Raising a lower bound a few operators at a time: 8 electrons in 6 orbitals of thioformamide with its C–H6 bond stretched to 2.15 Å

Thioformamide (CH₃NS, SMILES NC=S), with its C–H6 bond stretched from 1.09 to 2.15 Å. It lies in the xy plane. Bond lengths in Å: N–C 1.34; C–S 1.63. We keep 8 electrons in 6 delocalized RHF/cc-pVDZ orbitals, named by their main parts, and freeze the other 24. Filled in the mean field: 1 = πz(N–C) + πz(C–S), 2 = p(S) − σ(C–H6), 3 = πz(N–C) − πz(C–S), 4 = p(S) + σ(C–H6). Empty: 5 = σ*(C–H6), 6 = πz*(N–C–S).

Let a_p and b_p remove an up and a down electron from orbital p, and E_pq = a_p†a_q + b_p†b_q. Then H = Σ h_pq E_pq + ½ Σ (pq|rs) (E_pq E_rs − δ_qr E_ps) is defined by these rounded integrals, with h_pq = h_qp and (pq|rs) = (qp|rs) = (rs|pq). Any others are set to zero. That can drop small repulsion integrals. With that and the rounding, this H is only a model of the active space. Energies are in millihartree.
h11 = −2605, h22 = −2514, h33 = −2420, h44 = −2212, h55 = −2171, h66 = −2413, h13 = 69, h16 = 152, h24 = −128, h25 = 313, h36 = −67, h45 = −201
(11|11) = 483, (11|22) = 292, (11|33) = 313, (11|44) = 226, (11|55) = 289, (11|66) = 405, (22|22) = 382, (22|33) = 285, (22|44) = 311, (22|55) = 389, (22|66) = 362, (33|33) = 377, (33|44) = 295, (33|55) = 248, (33|66) = 337, (44|44) = 334, (44|55) = 307, (44|66) = 275, (55|55) = 455, (55|66) = 358, (66|66) = 479
(13|13) = 84, (16|16) = 88, (23|23) = 8, (24|24) = 96, (25|25) = 113, (26|26) = 17, (34|34) = 12, (36|36) = 71, (45|45) = 81, (56|56) = 17
(11|13) = 90, (11|16) = 23, (11|25) = −81, (11|36) = 87, (11|45) = 29, (22|13) = −27, (22|16) = −58, (22|24) = −25, (22|25) = −63, (22|36) = 18, (22|45) = 9, (33|13) = −30, (33|16) = 9, (33|24) = 67, (33|25) = −29, (33|36) = −32, (33|45) = 59, (44|13) = −42, (44|16) = −16, (44|24) = 26, (44|25) = 16, (44|36) = −33, (44|45) = 12, (55|13) = −12, (55|16) = −65, (55|24) = −78, (55|25) = −45, (55|36) = 37, (55|45) = −43, (66|16) = −71, (66|25) = −114, (66|36) = 54, (66|45) = 49
(12|56) = 9, (13|16) = 51, (13|24) = −25, (13|36) = 53, (13|45) = −16, (15|26) = 8, (16|24) = 18, (16|25) = 42, (24|36) = −39, (24|45) = 67, (25|36) = −37, (25|45) = −54, (26|56) = −15, (36|45) = −16

E₀ is the lowest energy of this finite-basis H for 8 electrons with total spin 0. ⟨H⟩ is linear in the moments γ_pq = ⟨E_pq⟩ and Γ(pq|rs) = ⟨E_pq E_rs⟩ − δ_qr γ_ps, the spin-free one- and two-electron reduced density matrices (RDMs). As H is real, we can take the state to be real, with γ_pq = γ_qp and Γ(pq|rs) = Γ(rs|pq) = Γ(qp|sr). Minimizing ⟨H⟩ over all values of the moments that meet a chosen set of necessary conditions is a semidefinite program, and gives a lower bound (the variational 2-RDM method, or bootstrap).

Our operators are the excitations E_pq, the triplet excitations M_pq = √6 b_p†a_q, the singlet pairs S_pq = b_q a_p + b_p a_q, the triplet pairs T_pq = √6 a_q a_p, the hole pairs S† and T†, and c_p = √2 a_p and c†. The square roots only clear fractions. Averaging a state over all directions of its spin leaves γ and Γ unchanged, so we always do so, for trial states too. Then γ and Γ determine the averages of our operators' products. Normal ordering gives
⟨E_pq†E_rs⟩ = δ_pr γ_qs + Γ(qp|rs)
⟨M_pq†M_rs⟩ = 3δ_pr γ_qs − Γ(qp|rs) − 2Γ(qs|rp)
⟨S_pq†S_rs⟩ = Γ(pr|qs) + Γ(ps|qr)
⟨T_pq†T_rs⟩ = Γ(pr|qs) − Γ(ps|qr)
For holes, add 2δ_pq w_rs + 2δ_rs w_pq − δ_ps w_rq − δ_rq w_ps to each Γ(pq|rs), where w = δ − γ.

The N-representability conditions that we impose are:
- Sum rules, two for the number of electrons and one for the total spin: Σ γ_pp = 8, Σ_r Γ(pq|rr) = 7γ_pq and Σ_r Γ(pr|rq) = −2γ_pq.
- Box bounds: 0 ≤ γ_pp ≤ 2, 0 ≤ Γ(pp|qq) ≤ 4, and any other γ is within ±1 and Γ within ±2.
- ⟨A†A⟩ ≥ 0 for each single operator A above.
- The square O†O has ⟨O†O⟩ ≥ 0 for every real combination O of the operators in a chosen basis, so that their moment matrix ⟨A†B⟩ is positive semidefinite. It has a block for each type of operator, and the constant 1 counts as type E. Complete blocks give the P (S, T), Q (S†, T†) and G (E, M) conditions.

This H is small enough to diagonalize, so we do that first. To make a trial state, we take the main kets of the exact lowest state, and optimize and round their amplitudes. This trial state, which we don't normalize, gives an upper bound. In its kets, pq creates the singlet pair a_p†b_q† + a_q†b_p†, and pp creates a_p†b_p†.
ψ = 200|11 22 33 44⟩ − 32|11 22 33 55⟩ − 31|11 33 44 55⟩ − 24|11 24 33 55⟩ − 19|11 22 44 66⟩ − 15|22 33 44 66⟩ + 9|11 22 36 44⟩ + 9|11 25 36 44⟩ + 5|11 22 36 45⟩ − 5|16 25 33 44⟩ − 4|11 25 44 66⟩ − 4|11 33 44 66⟩ + 4|12 33 44 56⟩ + 3|11 24 55 66⟩ + 3|11 44 55 66⟩ + 3|33 44 55 66⟩ + 2|11 22 36 55⟩ − 2|11 22 45 66⟩ − 2|11 24 36 55⟩ − 2|11 36 44 55⟩ − 2|16 22 33 44⟩ − 2|16 22 33 55⟩ + 2|22 33 55 66⟩ + 2|24 33 55 66⟩ + |11 22 55 66⟩ + |11 25 33 66⟩ − |13 22 44 66⟩ − |13 22 45 66⟩ + |13 44 55 66⟩ − |16 22 33 45⟩
Its energy is U ≈ −11509.050, and its correlation energy, counted from its first ket, is 71. The orbitals hold 1.98, 1.91, 1.97, 1.92, 0.16 and 0.05 electrons, each rounded separately. By the gap we mean U minus the lower bound, and by a gain or loss a rise or fall of the lower bound. We also solve with complete blocks beforehand, and use that bound and E₀ to judge our progress and decide when to stop.

We start from 73 operators, and add 11 by a quick search that, after each solve, takes the candidate with the highest estimated gain per operator. That gives this basis:
Block E: all but E14, E23, E32, E33, E34, E35, E41, E42, E43, E44, E46, E53, E54 and E64
Block M: M11, M12, M15, M16, M21, M22, M25, M26, M44, M45, M51, M52, M55, M56, M61, M62, M65, M66
Block S: S11, S12, S15, S16, S22, S25, S26, S55, S56, S66
Block S†: all but S14†, S23†, S24†, S33†, S34†, S35†, S45† and S46†
Block T: T12, T15, T16, T25, T26, T56
Block T†: T12†, T15†, T16†, T25†, T26†, T56†
Block c: all but c3 and c4
Block c†: all but c3† and c4†
The bound is then −11935.

At each step we look for single operators or small groups that would rule out the current minimizer, and shortlist them, mainly by cheap estimates that use ψ. We try each candidate by solving again, and keep the one that raises the bound most per operator. Those that we show or work through are picked afterwards: the winner, and a sample that favours large gains and violations. Choices are made before rounding, and ties or very near ties are broken arbitrarily. Gains, losses and computed bounds follow from the rounded gaps, so a very small gain or loss shows as zero. Moments, matrix entries, weights and other diagnostics are each rounded from unrounded values, so they can disagree in the last digits, or show as zero when small. Numbers are computed in floating point unless they are called proved. Proved bounds are rounded outwards, and the windows between them come from the printed numbers, as do percentages. By the minimizer we mean the optimal moments, taken near their analytic centre if they aren't unique.

In tables, O combines the new operators, and perhaps some already in the basis, so that its square has a negative average at the minimizer.

Steps 1 to 3, showing only what we keep:
step | gap | add | O | ⟨O†O⟩ | in ψ | gain
1 | 426 | E33 | E33 + 0.9 E13 + 0.9 E31 − 0.6 E11 | −6.6 | 0.75 | 304
2 | 122.1 | S33† | S22† + S33† | −7.9 | 0.14 | 46.8
3 | 75.3 | E54 | E25 + 0.9 E36 − 0.7 E45 − 0.6 E54 | −0.63 | 0.27 | 25.7

The dual solution is a certificate: it writes ⟨H⟩ as the bound plus nonnegative terms, such as weighted squares. A term's slack is its value in ψ, so the slacks add up to the gap and show where the bound, or ψ, falls short. In a tight certificate, an operator's square can therefore have a large weight only if the operator nearly annihilates ψ. A certificate's split into squares isn't unique, so squares that we quote in different places can come from different splits. If a square averages to −v at the minimizer, forcing it up to zero should raise the bound by about kv²/2, where k is its stiffness. A new operator often gains more than that, since it allows other squares too. One extra solve gives the stiffness of every square: 1/k = gᵀ(∇²Φ)⁻¹g, where g is the gradient of that average with respect to the independent moments, and Φ = −μ Σ log det is the interior-point solver's barrier, summed over the blocks and scalar inequalities, at the central path's point with μ = gap/200.

Step 4. The gap is 49.6. We try 24 candidates, and show 8.
Slack in each block or other part of the certificate, leaving out any that rounds to zero: E 37, M 7, S 3, S† 2, T† 1.
add | lowest eigenvector of the enlarged matrix | eigenvalue −v | eigenvector's square in ψ | k | kv²/2 | gain
E42 | 0.7 E42 − 0.6 E36 + 0.3 E16 − 0.2 E55 + … | −0.41 | 0.041 | 180 | 15 | 30.8
M14 | 0.7 M12 + 0.7 M14 + 0.1 M15 − 0.06 M62 + … | −0.12 | 0.058 | 0.18 | <0.1 | 0.0
M24 | 0.6 M24 − 0.6 M44 + 0.4 M66 + 0.2 M11 + … | −1.0 | 0.15 | 0.27 | 0.1 | 6.9
M42 | 0.7 M42 − 0.4 M22 − 0.4 M44 + 0.4 M66 + … | −1.1 | 0.09 | 0.20 | 0.1 | 8.4
S33 | S66 − 0.1 S25 + 0.1 S22 + 0.1 S33 + … | −0.038 | 0.025 | 480 | 0.3 | 1.1
S46† | 0.7 S46† − 0.6 S26† + 0.3 S12† + 0.07 S56† + … | −0.41 | 0.13 | 0.18 | <0.1 | 0.0
T14† | 0.7 T12† + 0.7 T14† − 0.05 T15† + … | −0.19 | 0.002 | 0.20 | <0.1 | 0.0
T45† | 0.7 T45† − 0.7 T25† | −0.68 | 0.002 | 25 | 5.8 | 7.4
We keep E42, which moves an electron from p(S) − σ(C–H6) to p(S) + σ(C–H6). The new certificate has E42 in the square of E45 − 0.91 E55 + 0.86 E24 + 0.75 E42 − 0.6 E36 + …, with weight 68, and its cross terms with E42 supply −61 of the coefficient −78 of Γ(24|36) in ⟨H⟩.

Step 5. The gap is 18.81. We try 26 candidates, and show 9.
Terms with most slack, taking at most one from each block: the square of E55 − 0.94 E24 − 0.79 E45 − 1.4 + … with weight 61 has 5.7; the square of M25 + 0.33 M66 + 0.28 M55 + 0.28 M22 + … with weight 18 has 1.9.
The off-diagonal moments that lower the minimizer's energy most, relative to ψ, are Γ(24|33) = 0.00 (0.13 in ψ; coefficient 134 in ⟨H⟩, counting every term with this moment), Γ(11|36) = 0.08 (0.14 in ψ; coefficient 174 in ⟨H⟩), Γ(25|45) = 0.30 (0.22 in ψ; coefficient −108 in ⟨H⟩) and Γ(45|45) = −0.35 (−0.29 in ψ; coefficient 81 in ⟨H⟩).
The minimizer has Γ(25|45) = 0.303 (0.22 in ψ; coefficient −108 in ⟨H⟩), Γ(55|55) = 0.119 (0.144 in ψ), Γ(22|22) = 1.87, Γ(22|24) = 0.00, Γ(22|44) = 3.60, Γ(24|42) = −1.80 and Γ(25|25) = −0.294. For O = S55 − 0.3 S24 + 0.2 S22,
⟨O†O⟩ = 2Γ(55|55) + 0.09[Γ(22|44) + Γ(24|42)] + 0.08Γ(22|22) − 1.2Γ(25|45) + 0.8Γ(25|25) − 0.24Γ(22|24) = 0.238 + 0.162 + 0.150 − 0.364 − 0.235 + 0.000 = −0.049, against 0.11 in ψ.
Adding S24 would give the enlarged matrix the lowest eigenvalue −0.069, whose eigenvector's square has stiffness 0.38, which suggests a gain of less than 0.01. It gains 0.16.
Other candidates:
add | eigenvector | −v | in ψ | k | kv²/2 | gain
M46 | 0.7 M26 + 0.7 M46 + 0.07 M65 − 0.06 M62 + … | −0.13 | 0.034 | 0.056 | <0.01 | 0.00
M54 | 0.7 M45 − 0.6 M25 − 0.2 M54 + 0.2 M52 + … | −0.29 | 0.031 | 86 | 3.6 | 3.62
S33 | S66 − 0.2 S25 + 0.1 S33 + 0.1 S55 + … | −0.048 | 0.025 | 910 | 1.0 | 1.30
S36 | 0.8 S66 + 0.5 S36 − 0.2 S25 − 0.2 S55 + … | −0.017 | 0.035 | 130 | 0.02 | 0.12
S44 | 0.7 S66 + 0.6 S55 − 0.3 S25 + 0.09 S44 + … | −0.0076 | 0.080 | 300 | 0.01 | 0.02
S24† | 0.9 S24† − 0.3 S22† − 0.2 S55† + 0.09 S33† + … | −0.12 | 0.012 | 0.26 | <0.01 | 3.99
S34† | 0.8 S34† − 0.5 S12† + 0.2 S26† + 0.1 S15† + … | −0.050 | 0.018 | 0.050 | <0.01 | 0.00
T45† | 0.7 T25† − 0.7 T45† | −0.12 | 0.002 | 42 | 0.30 | 0.35
We keep S24†, which puts a singlet pair into p(S) − σ(C–H6) and p(S) + σ(C–H6). To see why S24† and S55† go together, note that S24†|11 24 33 55⟩ = −S55†|11 22 33 44⟩. These kets have amplitudes −24 and 200 in ψ, so they cancel in S24† − 0.12 S55†. Its square averages to 0.00028 in ψ, against 0.053 for S24† alone. The new certificate has S24† in the square of S24† − 0.17 S25† − 0.11 S55† + 0.09 S44† + …, with weight 62, and its cross terms with S24† supply −27 of the coefficient −108 of Γ(25|45) in ⟨H⟩.

Step 6. The gap is 14.82. We try 29 candidates, and show 10.
Slack by part: single operators 0.3, E 10.3, M 1.3, S 1.0, S† 1.3, T† 0.6.
(a) The minimizer has γ55 = 0.190 (0.160 in ψ) and Γ(22|45) = −0.06 (0.02 in ψ; coefficient 18 in ⟨H⟩). For A = T25† and B = T24†,
⟨A†A⟩ = 6 − 3γ22 − 3γ55 + Γ(22|55) − Γ(25|52) = 0
⟨A†B⟩ = −3γ45 + Γ(22|45) − Γ(24|52) = −0.028, ⟨B†B⟩ = 6 − 3γ22 − 3γ44 + Γ(22|44) − Γ(24|42) = 0.042
So O = A + 0.5B has ⟨O†O⟩ = −0.018, against 0.0043 in ψ.
Adding T24† would give eigenvalue −0.014 and stiffness 1500, so we expect 0.15. It gains 0.31.
(b) The minimizer has Γ(35|65) = 0.049 (0.00 in ψ; coefficient 0 in ⟨H⟩), Γ(55|66) = 0.110 (0.02 in ψ), γ55 = 0.190, γ66 = 0.092, Γ(33|55) = 0.336, Γ(35|53) = −0.17 and Γ(56|65) = −0.01. For O = M35 + M56,
⟨O†O⟩ = [3γ55 − 2Γ(33|55) − Γ(35|53)] + [3γ66 − 2Γ(55|66) − Γ(56|65)] − 6Γ(35|65) = 0.068 + 0.066 − 0.294 = −0.160, against 0.14 in ψ.
Adding M35 would give eigenvalue −0.12 and stiffness 0.26, so we expect less than 0.01. It gains 0.00. The new minimizer satisfies this square mainly by moving Γ(35|65) from 0.049 to 0.023.
(c) The minimizer has Γ(46|65) = −0.07 (−0.01 in ψ; coefficient 0 in ⟨H⟩) and Γ(45|45) = −0.35 (−0.29 in ψ; coefficient 81 in ⟨H⟩). For A = M45, B = M66, C = M54 and D = M52,
⟨A†A⟩ = 3γ55 − 2Γ(44|55) − Γ(45|54) = 0.259
⟨A†B⟩ = −Γ(45|66) − 2Γ(46|65) = 0.157, ⟨B†B⟩ = 3γ66 − 3Γ(66|66) = 0.18
⟨A†C⟩ = −3Γ(45|45) = 1.05, ⟨B†C⟩ = −Γ(45|66) − 2Γ(46|65) = 0.16, ⟨C†C⟩ = 3γ44 − 2Γ(44|55) − Γ(45|54) = 5.37
⟨A†D⟩ = −3Γ(25|45) = −0.63, ⟨B†D⟩ = −Γ(25|66) − 2Γ(26|65) = −0.08, ⟨C†D⟩ = 3γ24 − 2Γ(24|55) − Γ(25|54) = −0.05, ⟨D†D⟩ = 3γ22 − 2Γ(22|55) − Γ(25|52) = 5.38
So O = A − 0.5B − 0.2C + 0.1D has ⟨O†O⟩ = −0.088, against 0.035 in ψ.
Adding M54 would give eigenvalue −0.19 and stiffness 16, so we expect 0.29. It gains 0.59.
Gains from other candidates: M42 → 0.22; S24 → 0.06; S33 → 0.90; S36 → 0.12; S44 → 0.02; S45† → 1.43; T23† and T34† → 0.00.
We keep S45†, which puts a singlet pair into p(S) + σ(C–H6) and σ*(C–H6). Since S45† puts an electron into the nearly full p(S) + σ(C–H6), it nearly annihilates ψ, and its square averages to only 0.0052 there. The new certificate has S45† in the square of S24† + 0.44 S45† − 0.23 S25† − 0.17 S55† + …, with weight 66, and its cross terms with S45† supply 58 of the coefficient 134 of Γ(24|45) in ⟨H⟩.

Step 7. The gap is 13.39. We try 29 candidates, and show 7.
Terms with most slack: the square of E55 + 0.93 E36 − 0.85 E24 − 2.06 + … with weight 58 has 5.4.
Off the diagonal, the energy is lowered most by Γ(24|33) = 0.06 (0.13 in ψ; coefficient 134 in ⟨H⟩), Γ(11|36) = 0.09 (0.14 in ψ; coefficient 174 in ⟨H⟩), γ25 = 0.002 (0.011 in ψ; coefficient 626 in ⟨H⟩) and Γ(36|36) = −0.25 (−0.18 in ψ; coefficient 71 in ⟨H⟩).
The minimizer has Γ(36|36) = −0.252 (−0.18 in ψ; coefficient 71 in ⟨H⟩), Γ(11|11) = 1.97, Γ(13|13) = 0.02, Γ(16|16) = −0.155, Γ(33|33) = 1.92 and Γ(66|66) = 0.028. For O = S66 + 0.1 S11 + 0.1 S33,
⟨O†O⟩ = 2Γ(66|66) + 0.02Γ(11|11) + 0.02Γ(33|33) + 0.4Γ(16|16) + 0.4Γ(36|36) + 0.04Γ(13|13) = 0.056 + 0.039 + 0.038 − 0.062 − 0.101 + 0.001 = −0.029, against 0.011 in ψ.
Adding S33 would give eigenvalue −0.055 and stiffness 840, so we expect 1.3. It gains 1.03.
Other candidates:
add | eigenvector | −v | in ψ | k | kv²/2 | gain
E64 | 0.9 E15 + 0.3 E26 − 0.1 E64 + 0.05 E12 + … | −0.018 | 0.022 | 75 | 0.01 | 0.02
M36 | 0.6 M36 − 0.5 M25 − 0.3 M55 − 0.3 M66 + … | −0.10 | 0.034 | 0.010 | <0.01 | 0.00
M53 | 0.8 M26 + 0.4 M56 − 0.3 M15 + 0.05 M53 + … | −0.0035 | 0.033 | 3.5 | <0.01 | 0.00
M54 | 0.7 M45 − 0.6 M16 − 0.3 M25 − 0.2 M54 + … | −0.10 | 0.031 | 15 | 0.08 | 0.24
M64 | 0.8 M15 − 0.5 M56 − 0.3 M26 + 0.03 M64 + … | −0.0040 | 0.033 | 120 | <0.01 | 0.00
T23†, T34† | 0.8 T34† − 0.6 T23† − 0.1 T26† − 0.1 T12† + … | −0.077 | 0.0070 | 0.047 | <0.01 | 0.00
We keep S33, which takes a singlet pair from πz(N–C) − πz(C–S). Note that S66|11 22 44 66⟩ = S33|11 22 33 44⟩. These kets have amplitudes −19 and 200 in ψ, so they cancel in S66 + 0.095 S33. Its square averages to 0.029 in ψ, against 0.063 for S66 alone. The new certificate has S33 in the square of S66 − 0.22 S25 + 0.12 S55 + 0.11 S33 + …, with weight 21.

Step 8. The gap is 12.36. We try 30 candidates, and show 7.
The minimizer has Γ(24|66) = 0.07 (0.00 in ψ; coefficient 0 in ⟨H⟩) and Γ(44|66) = 0.15 (0.10 in ψ). For A = M46, B = M26, C = M35 and D = M53,
⟨A†A⟩ = 3γ66 − 2Γ(44|66) − Γ(46|64) = 0.06
⟨A†B⟩ = −2Γ(24|66) − Γ(26|64) = −0.106, ⟨B†B⟩ = 3γ66 − 2Γ(22|66) − Γ(26|62) = 0.12
⟨A†C⟩ = −2Γ(34|65) − Γ(35|64) = −0.01, ⟨B†C⟩ = −2Γ(23|56) − Γ(26|53) = −0.04, ⟨C†C⟩ = 3γ55 − 2Γ(33|55) − Γ(35|53) = 0.04
⟨A†D⟩ = −Γ(35|46) − 2Γ(36|45) = −0.34, ⟨B†D⟩ = −2Γ(25|36) − Γ(26|35) = −0.43, ⟨C†D⟩ = −3Γ(35|35) = −0.20, ⟨D†D⟩ = 3γ33 − 2Γ(33|55) − Γ(35|53) = 5.35
So O = A + 0.9B + 0.6C + 0.2D has ⟨O†O⟩ = −0.20, against 0.13 in ψ.
Adding M35, M46 and M53 would give eigenvalue −0.15 and stiffness 0.051, so we expect less than 0.01. They gain 0.02.
Other candidates:
add | eigenvector | −v | in ψ | k | kv²/2 | gain
E64 | 0.9 E15 + 0.4 E26 − 0.1 E56 − 0.1 E64 + … | −0.021 | 0.027 | 67 | 0.01 | 0.02
M36 | 0.6 M36 − 0.5 M25 − 0.4 M66 + 0.2 M44 + … | −0.11 | 0.041 | 0.012 | <0.01 | 0.00
M54 | 0.7 M45 − 0.5 M16 − 0.4 M25 − 0.2 M54 + … | −0.13 | 0.030 | 18 | 0.15 | 0.65
S36 | 0.8 S66 + 0.5 S36 − 0.2 S25 − 0.2 S55 + … | −0.027 | 0.023 | 130 | 0.05 | 0.30
S46† | 0.9 S15† − 0.3 S46† + 0.1 S26† − 0.1 S12† + … | −0.0056 | 0.026 | 2.7 | <0.01 | 0.01
T24† | 0.9 T25† + 0.3 T24† | −0.0075 | 0.0038 | 2600 | 0.07 | 0.16
We keep M54, which moves an electron from p(S) + σ(C–H6) to σ*(C–H6) and flips its spin. Note that M45|11 22 33 55⟩ = −M54|11 22 33 44⟩. These kets have amplitudes −32 and 200 in ψ, so they cancel in M45 − 0.16 M54. Its square averages to 0.087 in ψ, against 0.22 for M45 alone. The new certificate has M54 in the square of M45 − 0.8 M25 + 0.53 M55 − 0.27 M54 + …, with weight 8.1, and its cross terms with M54 supply 13 of the coefficient 81 of Γ(45|45) in ⟨H⟩.

Step 9. The gap is 11.71. We try 29 candidates, and show 7.
Gains from some candidates: E46 → 0.00; M35 → 0.00; M36 → 0.00; M46 → 0.00; S34 → 0.00; S36 → 0.25; T24† → 0.23.
A larger group can help where its members can't. So when progress is slow, we may also add many of a block's operators at once, and repeatedly drop those that the certificate needs least. Of the groups along the way that are small enough for one step (never over 14) and keep over 15% of the gain that the pruning starts with, we take the one that gains most per operator. Blocks that are hardly violated or lack fewer than four operators are left out. A dash means that the operators added gain too little to be worth pruning, or that pruning left no such group.
block | lowest eigenvalue if complete | missing operators | gain from all | group left by pruning | its gain | per operator
E | −0.052 | 11 | 0.03 | – | – | –
M | −0.16 | 17 | 2.61 | M24, M31, M33, M35, M36, M42, M46, M53, M63, M64 | 2.24 | 0.22
S | −0.067 | 10 | 0.55 | – | – | –
S† | −0.091 | 5 | 0.15 | – | – | –
T† | −0.071 | 9 | 0.44 | – | – | –
We keep S36, which takes a singlet pair from πz(N–C) − πz(C–S) and πz*(N–C–S).

Step 10. The gap is 11.46. We try 27 candidates, and show 10.
The minimizer has Γ(26|64) = −0.050 (0.00 in ψ; coefficient 0 in ⟨H⟩), γ66 = 0.080, Γ(26|62) = −0.06 and Γ(46|64) = −0.073. For O = E46 + 0.9 E26,
⟨O†O⟩ = [γ66 + Γ(46|64)] + 0.81[γ66 + Γ(26|62)] + 1.8Γ(26|64) = 0.007 + 0.016 − 0.090 = −0.067, against 0.011 in ψ.
Adding E46 would give eigenvalue −0.043 and stiffness 0.044, so we expect less than 0.01. It gains 0.00. The new minimizer satisfies this square mainly by moving Γ(26|64) from −0.050 to −0.002.
Other candidates:
add | eigenvector | −v | in ψ | k | kv²/2 | gain
E35 | 0.7 E35 − 0.6 E56 + 0.3 E15 − 0.3 E21 + … | −0.033 | 0.018 | 0.13 | <0.01 | 0.02
M35 | 0.8 M35 + 0.5 M56 − 0.2 M15 − 0.1 M65 + … | −0.14 | 0.058 | 0.28 | <0.01 | 0.07
M46 | 0.7 M46 + 0.6 M26 + 0.2 M15 + 0.07 M65 + … | −0.080 | 0.029 | 0.045 | <0.01 | 0.00
M63 | 0.7 M45 + 0.7 M25 + 0.1 M16 + 0.05 M63 + … | −0.011 | 0.019 | 0.91 | <0.01 | 0.00
S24, S44 | 0.8 S55 − 0.6 S36 − 0.2 S24 + 0.1 S44 + … | −0.069 | 0.027 | 55 | 0.13 | 0.13
S44 | 0.8 S36 − 0.6 S55 + 0.1 S66 − 0.1 S44 + … | −0.028 | 0.072 | 55 | 0.02 | 0.04
S45 | 0.7 S36 − 0.5 S55 + 0.4 S45 − 0.3 S25 + … | −0.010 | 0.070 | 77 | <0.01 | 0.01
T24† | 0.8 T25† + 0.6 T24† | −0.012 | 0.0029 | 1700 | 0.12 | 0.32
T45† | 0.7 T25† + 0.7 T45† | −0.015 | 0.0022 | 280 | 0.03 | 0.03
We keep T24†, which puts a triplet pair into p(S) − σ(C–H6) and p(S) + σ(C–H6). Since T24† puts an electron into the nearly full p(S) + σ(C–H6), it nearly annihilates ψ, and its square averages to only 0.0001 there. The new certificate has T24† in the square of T25† + 0.31 T24†, with weight 55, and its cross terms with T24† supply −101 of the coefficient −402 of γ45 in ⟨H⟩.

Step 11. The gap is 11.14. We try 27 candidates, and show 5.
Gains from some candidates: M35 → 0.08; M46 → 0.00; M53 → 0.00; S24 and S44 → 0.16; S44 → 0.05.
We again try pruning whole blocks.
block | lowest eigenvalue if complete | missing operators | gain from all | group left by pruning | its gain | per operator
E | −0.044 | 11 | 0.12 | – | – | –
M | −0.17 | 17 | 2.24 | M42, M46 | 0.39 | 0.20
S | −0.077 | 9 | 0.27 | S24, S44, S45 | 0.26 | 0.087
S† | −0.090 | 5 | 0.11 | – | – | –
T† | −0.071 | 8 | 0.16 | – | – | –
We keep M42 and M46.

Step 12. The gap is 10.75. We try 26 candidates, and show 7.
Slack by part: single operators 0.1, E 7.1, M 1.1, S 0.8, S† 1.0, T† 0.7.
Gains from some candidates: E46 → 0.24; M35 → 0.12; M41 → 0.02; S24 and S44 → 0.40; S23† → 0.00; T23† and T34† → 0.68; T34† → 0.00.
We again try pruning whole blocks.
block | lowest eigenvalue if complete | missing operators | gain from all | group left by pruning | its gain | per operator
E | −0.054 | 11 | 0.48 | – | – | –
M | −0.18 | 15 | 1.85 | M24, M31, M33, M35, M36, M53, M63, M64 | 1.57 | 0.20
S | −0.087 | 9 | 0.56 | – | – | –
S† | −0.073 | 5 | 0.19 | – | – | –
T† | −0.093 | 8 | 0.95 | T23†, T34† | 0.68 | 0.34
We keep T23† and T34†.

Step 13. The gap is 10.07. We try 27 candidates, and show 10.
add | eigenvector | −v | in ψ | k | kv²/2 | gain
E14 | 0.7 E12 − 0.5 E14 + 0.4 E65 − 0.2 E21 + … | −0.011 | 0.019 | 590 | 0.04 | 0.06
E14, E32 | 0.6 E32 + 0.6 E12 − 0.5 E14 + 0.2 E65 + … | −0.057 | 0.017 | 0.30 | <0.01 | 0.06
M35 | 0.8 M35 + 0.5 M56 + 0.3 M15 − 0.1 M65 + … | −0.20 | 0.061 | 0.22 | <0.01 | 0.14
M36 | 0.8 M36 − 0.4 M25 + 0.3 M44 − 0.2 M66 + … | −0.17 | 0.10 | 0.0083 | <0.01 | 0.21
M53 | 0.7 M26 + 0.7 M46 + 0.1 M53 + 0.07 M65 + … | −0.11 | 0.063 | 34 | 0.21 | 0.51
M63 | 0.7 M25 + 0.7 M45 + 0.1 M63 − 0.1 M42 + … | −0.11 | 0.12 | 6.8 | 0.04 | 0.16
S24 | 0.7 S55 + 0.5 S66 − 0.5 S36 − 0.2 S24 + … | −0.050 | 0.063 | 87 | 0.11 | 0.21
S34† | 0.8 S34† − 0.6 S12† − 0.2 S56† + 0.2 S26† + … | −0.16 | 0.042 | 6.3 | 0.08 | 0.44
T14† | 0.8 T14† + 0.5 T34† + 0.2 T12† + 0.2 T26† + … | −0.038 | 0.0053 | 0.073 | <0.01 | 0.02
T45† | 0.7 T45† + 0.7 T16† + 0.1 T25† − 0.03 T24† | −0.019 | 0.0008 | 29 | 0.01 | 0.02
We keep M53, which moves an electron from πz(N–C) − πz(C–S) to σ*(C–H6) and flips its spin.

Step 14. The gap is 9.56. We try 24 candidates, and show 13.
Terms with most slack: the square of E55 − 0.93 E24 + 0.91 E36 − 1.79 + … with weight 48 has 2.8; the square of S66 + 0.35 S36 − 0.23 S25 + 0.09 S22 + … with weight 32 has 0.8.
(a) The minimizer has Γ(15|53) = 2 (0.00 in ψ; coefficient 0 in ⟨H⟩), γ11 = 1.98, γ55 = 0.17, Γ(11|33) = 3.86, Γ(13|31) = −1.93, Γ(13|55) = 0.06 and Γ(55|55) = 0.14. For O = M31 + M55,
⟨O†O⟩ = [3γ11 − 2Γ(11|33) − Γ(13|31)] + [3γ55 − 3Γ(55|55)] − 2[Γ(13|55) + 2Γ(15|53)] = 0.15 + 0.09 − 8.12 = −7.88, against 0.14 in ψ.
Adding M31 would give eigenvalue −5.6 and stiffness 0.020, so we expect 0.31. It gains 0.13.
(b) The minimizer has Γ(35|65) = 0.07 (0.00 in ψ; coefficient 0 in ⟨H⟩). For A = S36, B = S55, C = S22 and D = S24,
⟨A†A⟩ = Γ(33|66) + Γ(36|63) = 0.089
⟨A†B⟩ = 2Γ(35|65) = 0.130, ⟨B†B⟩ = 2Γ(55|55) = 0.283
⟨A†C⟩ = 2Γ(23|26) = −0.01, ⟨B†C⟩ = 2Γ(25|25) = −0.59, ⟨C†C⟩ = 2Γ(22|22) = 3.74
⟨A†D⟩ = Γ(23|46) + Γ(26|43) = 0.01, ⟨B†D⟩ = 2Γ(25|45) = 0.42, ⟨C†D⟩ = 2Γ(22|24) = 0.05, ⟨D†D⟩ = Γ(22|44) + Γ(24|42) = 1.86
So O = A − B − 0.2C + 0.2D has ⟨O†O⟩ = −0.064, against 0.15 in ψ.
Adding S24 would give eigenvalue −0.051 and stiffness 86, so we expect 0.11. It gains 0.20.
(c) The minimizer has Γ(13|24) = 0.04 (0.00 in ψ; coefficient −50 in ⟨H⟩) and Γ(14|23) = 0.04 (0.00 in ψ; coefficient 0 in ⟨H⟩). For A = S34† and B = S12†,
⟨A†A⟩ = 2 − γ33 − γ44 + Γ(33|44) + Γ(34|43) = 0
⟨A†B⟩ = Γ(13|24) + Γ(14|23) = 0.09, ⟨B†B⟩ = 2 − γ11 − γ22 + Γ(11|22) + Γ(12|21) = 0.02
So O = A − 0.9B has ⟨O†O⟩ = −0.15, against 0.014 in ψ.
Adding S34† would give eigenvalue −0.12 and stiffness 56, so we expect 0.40. It gains 0.55.
Gains from other candidates: E35 → 0.44; E53 → 0.14; M13 → 0.14; M35 → 0.50; S35 → 0.19; T35 → 0.11; T36 → 0.03; T14† → 0.13; T35† → 0.27; T46† → 0.19.
We keep S34†, which puts a singlet pair into πz(N–C) − πz(C–S) and p(S) + σ(C–H6). Note that S34†|11 22 36 45⟩ = S56†|11 22 33 44⟩. These kets have amplitudes 5 and 200 in ψ, so they cancel in S34† − 0.025 S56†. Its square averages to 0.0011 in ψ, against 0.0021 for S34† alone. The new certificate has S34† in the square of S34† − 0.15 S12† − 0.1 S15† − 0.018 S56† + …, with weight 33, and its cross terms with S34† supply −10 of the coefficient −50 of Γ(13|24) in ⟨H⟩.

Step 15. The gap is 9.01. We try 24 candidates.
As a check, we then solve for each operator not yet in block E, with these gains: E14 → 0.04; E23 → 0.05; E32 → 0.05; E34 → 0.00; E35 → 0.56; E41 → 0.00; E43 → 0.00; E44 → 0.00; E46 → 0.03; E53 → 0.19; E64 → 0.01.
And for each not yet in block M: M13 → 0.16; M14 → 0.00; M23 → 0.05; M24 → 0.05; M31 → 0.14; M32 → 0.05; M33 → 0.00; M34 → 0.00; M35 → 0.66; M36 → 0.33; M41 → 0.01; M43 → 0.11; M63 → 0.16; M64 → 0.11.
And for each not yet in block S: S13 → 0.00; S14 → 0.00; S23 → 0.07; S24 → 0.16; S34 → 0.00; S35 → 0.25; S44 → 0.14; S45 → 0.06; S46 → 0.00.
And for each not yet in block S†: S14† → 0.14; S23† → 1.17; S35† → 0.20; S46† → 0.16.
And for each not yet in block T†: T13† → 0.00; T14† → 0.15; T35† → 0.36; T36† → 0.05; T45† → 0.03; T46† → 0.28.
The best of these is also the best of our candidates. We keep S23†, which puts a singlet pair into p(S) − σ(C–H6) and πz(N–C) − πz(C–S). Note that S23†|11 25 36 44⟩ = S56†|11 22 33 44⟩. These kets have amplitudes 9 and 200 in ψ, so they cancel in S23† − 0.045 S56†. Its square averages to 0.0020 in ψ, against 0.0055 for S23† alone. The new certificate has S23† in the square of S23† + 0.93 S34† − 0.07 S56† − 0.03 S12† + …, with weight 26, and its cross terms with S23† supply 48 of the coefficient 134 of Γ(24|33) in ⟨H⟩.

Step 16. The gap is 7.84. We try 24 candidates, and show 6.
add | eigenvector | −v | in ψ | k | kv²/2 | gain
M13 | 0.7 M13 + 0.5 M55 − 0.5 M44 + … | −4.0 | 0.06 | 0.0069 | 0.06 | 0.01
M31 | 0.7 M31 + 0.5 M55 − 0.5 M44 + … | −4.0 | 0.08 | 0.0069 | 0.06 | 0.01
M35 | 0.7 M35 + 0.7 M15 − 0.2 M26 − 0.2 M65 + … | −1.6 | 0.02 | 0.056 | 0.07 | 0.29
S35 | 0.7 S35 − 0.7 S15 + 0.2 S56 + … | −1.4 | 0.14 | 0.062 | 0.06 | 0.01
S46† | 0.7 S34† − 0.7 S46† − 0.06 S26† + … | −0.43 | 0.028 | 0.71 | 0.07 | 0.01
T35† | 0.7 T15† + 0.7 T35† + 0.04 T56† + … | −1.4 | 0.05 | 0.055 | 0.05 | 0.12
We keep M35, which moves an electron from σ*(C–H6) to πz(N–C) − πz(C–S) and flips its spin. The new certificate has M35 in the square of M35 + 0.6 M56 − 0.35 M12 − 0.06 M65 + …, with weight 1.8.

Step 17. The gap is 7.55. We try 27 candidates, and show 8.
(a) The minimizer has Γ(12|46) = −0.046 (0.00 in ψ; coefficient 0 in ⟨H⟩), Γ(12|56) = −0.054 (−0.026 in ψ; coefficient 18 in ⟨H⟩), Γ(56|65) = −0.049 (−0.01 in ψ; coefficient 17 in ⟨H⟩), γ11 = 1.975, γ66 = 0.081, Γ(12|21) = −1.877, Γ(46|64) = −0.048 and Γ(46|65) = −0.016. For O = E56 + 0.9 E46 + 0.8 E21,
⟨O†O⟩ = [γ66 + Γ(56|65)] + 0.81[γ66 + Γ(46|64)] + 0.64[γ11 + Γ(12|21)] + 1.8Γ(46|65) + 1.6Γ(12|56) + 1.44Γ(12|46) = 0.032 + 0.027 + 0.063 − 0.029 − 0.086 − 0.066 = −0.059, against 0.047 in ψ.
Adding E46 would give eigenvalue −0.025 and stiffness 75, so we expect 0.02. It gains 0.05.
(b) The minimizer has γ66 = 0.081 (0.051 in ψ) and γ55 = 0.170 (0.160 in ψ). For A = T16† and B = T45†,
⟨A†A⟩ = 6 − 3γ11 − 3γ66 + Γ(11|66) − Γ(16|61) = 0
⟨A†B⟩ = Γ(14|65) − Γ(15|64) = −0.019, ⟨B†B⟩ = 6 − 3γ44 − 3γ55 + Γ(44|55) − Γ(45|54) = 0
So O = A + B has ⟨O†O⟩ = −0.038, against 0.0023 in ψ.
Adding T45† would give eigenvalue −0.020 and stiffness 24, so we expect less than 0.01. It gains 0.02.
(c) The minimizer has Γ(25|33) = −0.010 (0.009 in ψ; coefficient −58 in ⟨H⟩) and Γ(22|33) = 3.757 (3.775 in ψ). For A = S23† and B = S35†,
⟨A†A⟩ = 2 − γ22 − γ33 + Γ(22|33) + Γ(23|32) = 0.005
⟨A†B⟩ = −γ25 + Γ(23|35) + Γ(25|33) = −0.026, ⟨B†B⟩ = 2 − γ33 − γ55 + Γ(33|55) + Γ(35|53) = 0.035
So O = A + 0.6B has ⟨O†O⟩ = −0.014, against 0.0070 in ψ.
Adding S35† would give eigenvalue −0.020 and stiffness 0.086, so we expect less than 0.01. It gains 0.34.
Gains from other candidates: E14 → 0.01; M24 → 0.13; S24 and S44 → 0.34; S24 and S45 → 0.07; S14† → 0.12.
We keep S35†, which puts a singlet pair into πz(N–C) − πz(C–S) and σ*(C–H6). The new certificate has S35† in the square of S23† + 0.91 S34† + 0.46 S35† − 0.05 S56† + …, with weight 29, and its cross terms with S35† supply 24 of the coefficient 118 of Γ(33|45) in ⟨H⟩.

Step 18. The gap is 7.21. We try 28 candidates, and show 12.
(a) The minimizer has Γ(33|45) = −0.04 (0.01 in ψ; coefficient 118 in ⟨H⟩) and Γ(34|53) = 0.028 (−0.004 in ψ; coefficient 0 in ⟨H⟩). For A = T35†, B = T15†, C = T34† and D = T26†,
⟨A†A⟩ = 6 − 3γ33 − 3γ55 + Γ(33|55) − Γ(35|53) = 0.048
⟨A†B⟩ = −3γ13 + Γ(13|55) − Γ(15|53) = 0.000, ⟨B†B⟩ = 6 − 3γ11 − 3γ55 + Γ(11|55) − Γ(15|51) = 0.05
⟨A†C⟩ = −3γ45 + Γ(33|45) − Γ(34|53) = −0.037, ⟨B†C⟩ = Γ(13|54) − Γ(14|53) = 0.004, ⟨C†C⟩ = 6 − 3γ33 − 3γ44 + Γ(33|44) − Γ(34|43) = 0.03
⟨A†D⟩ = Γ(23|65) − Γ(25|63) = 0.071, ⟨B†D⟩ = Γ(12|56) − Γ(16|52) = −0.087, ⟨C†D⟩ = Γ(23|64) − Γ(24|63) = 0.008, ⟨D†D⟩ = 6 − 3γ22 − 3γ66 + Γ(22|66) − Γ(26|62) = 0.18
So O = A − 0.8B + 0.8C − 0.7D has ⟨O†O⟩ = −0.083, against 0.10 in ψ.
Adding T35† would give eigenvalue −0.040 and stiffness 120, so we expect 0.10. It gains 0.58.
(b) The minimizer has Γ(34|46) = 0.017 (−0.07 in ψ; coefficient 0 in ⟨H⟩), γ44 = 1.910, γ66 = 0.078, Γ(33|66) = 0.094, Γ(36|44) = 0.131, Γ(36|63) = −0.02 and Γ(44|44) = 1.881. For O = M36 + 0.9 M44,
⟨O†O⟩ = [3γ66 − 2Γ(33|66) − Γ(36|63)] + 0.81[3γ44 − 3Γ(44|44)] − 1.8[2Γ(34|46) + Γ(36|44)] = 0.066 + 0.070 − 0.297 = −0.161, against 0.13 in ψ.
Adding M36 would give eigenvalue −0.16 and stiffness 0.064, so we expect less than 0.01. It gains 0.18.
(c) The minimizer has Γ(35|56) = −0.0654 (0.00 in ψ; coefficient 0 in ⟨H⟩), γ55 = 0.1698, Γ(35|53) = −0.1397 and Γ(56|65) = −0.045. For O = E35 + 0.5 E65,
⟨O†O⟩ = [γ55 + Γ(35|53)] + 0.25[γ55 + Γ(56|65)] + Γ(35|56) = 0.0301 + 0.0312 − 0.0654 = −0.0041, against 0.045 in ψ.
Adding E35 would give eigenvalue −0.031 and stiffness 45, so we expect 0.02. It gains 0.04.
Gains from other candidates: E32 → 0.08; E46 → 0.04; M43 → 0.00; M64 → 0.04; S24 → 0.04; S35 → 0.01; S44 → 0.04; S46† → 0.07; T36† and T45† → 0.04.
We keep T35†, which puts a triplet pair into πz(N–C) − πz(C–S) and σ*(C–H6).

With 20 operators added, the bound is −11515.68 and the gap is 6.63. We stop here to keep the program small.

To judge what completing one block would gain, we can add up kv²/2 over the negative eigenvectors that it would have at the last minimizer:
block | lowest eigenvalue | Σ kv²/2 | gain
E | −0.026 | <0.01 | 0.26
M | −0.052 | <0.01 | 0.69
S | −0.019 | 0.07 | 0.23
S† | −0.032 | <0.01 | 0.27
T | 0.020 | 0 | 0.00
T† | −0.058 | 0.01 | 0.57
Completing every block, which gives all of P, Q and G, would leave a gap of 3.29. Adding the T1 and T2 conditions as well, ⟨O†O + OO†⟩ ≥ 0 for every cubic O, would leave 0.647.

To see which of the first 17 choices still matter, we take each out of the final basis in turn:
operators | gain when added | loss if removed now
E33 | 304 | 1.41
S33† | 46.8 | 40.5
E54 | 25.7 | 7.10
E42 | 30.8 | 18.33
S24† | 3.99 | 1.45
S45† | 1.43 | 1.20
S33 | 1.03 | 0.66
M54 | 0.65 | 0.34
S36 | 0.25 | 0.67
T24† | 0.32 | 0.04
M42, M46 | 0.39 | 0.26
T23†, T34† | 0.68 | 3.71
M53 | 0.51 | 0.05
S34† | 0.55 | 1.95
S23† | 1.17 | 1.63
M35 | 0.29 | 0.30
S35† | 0.34 | 0.65

The sum-of-squares certificate for the conditions that we chose, rounded to rational numbers and verified in exact arithmetic, proves E₀ ≥ −11515.69. These are some of its main squares:
weight | operator | slack
163 | E25 − 0.42 E66 − 0.32 E22 + 1.52 + … | 1.0
137 | E16 − 0.26 E55 − 0.21 E36 + 0.8 + … | 0.4
98 | E36 + 0.49 E55 − 0.38 E24 − 1.64 + … | 0.5
60 | E45 − 0.38 E55 + 0.37 E24 + 0.26 E66 + … | 0.5
35 | S44† + 0.45 S22† + 0.43 S25† − 0.33 S45† + … | 0.1
18 | M22 + 0.76 M44 − 0.68 M25 + 0.62 M55 + … | 0.4

With the trial state, we have proved −11515.69 ≤ E₀ ≤ −11509.04, a window of 6.65, or 9.4% of ψ's correlation energy. Our earlier diagonalization gave E₀ ≈ −11509.58, so the lower bound is off by 6.11 and the upper by 0.54.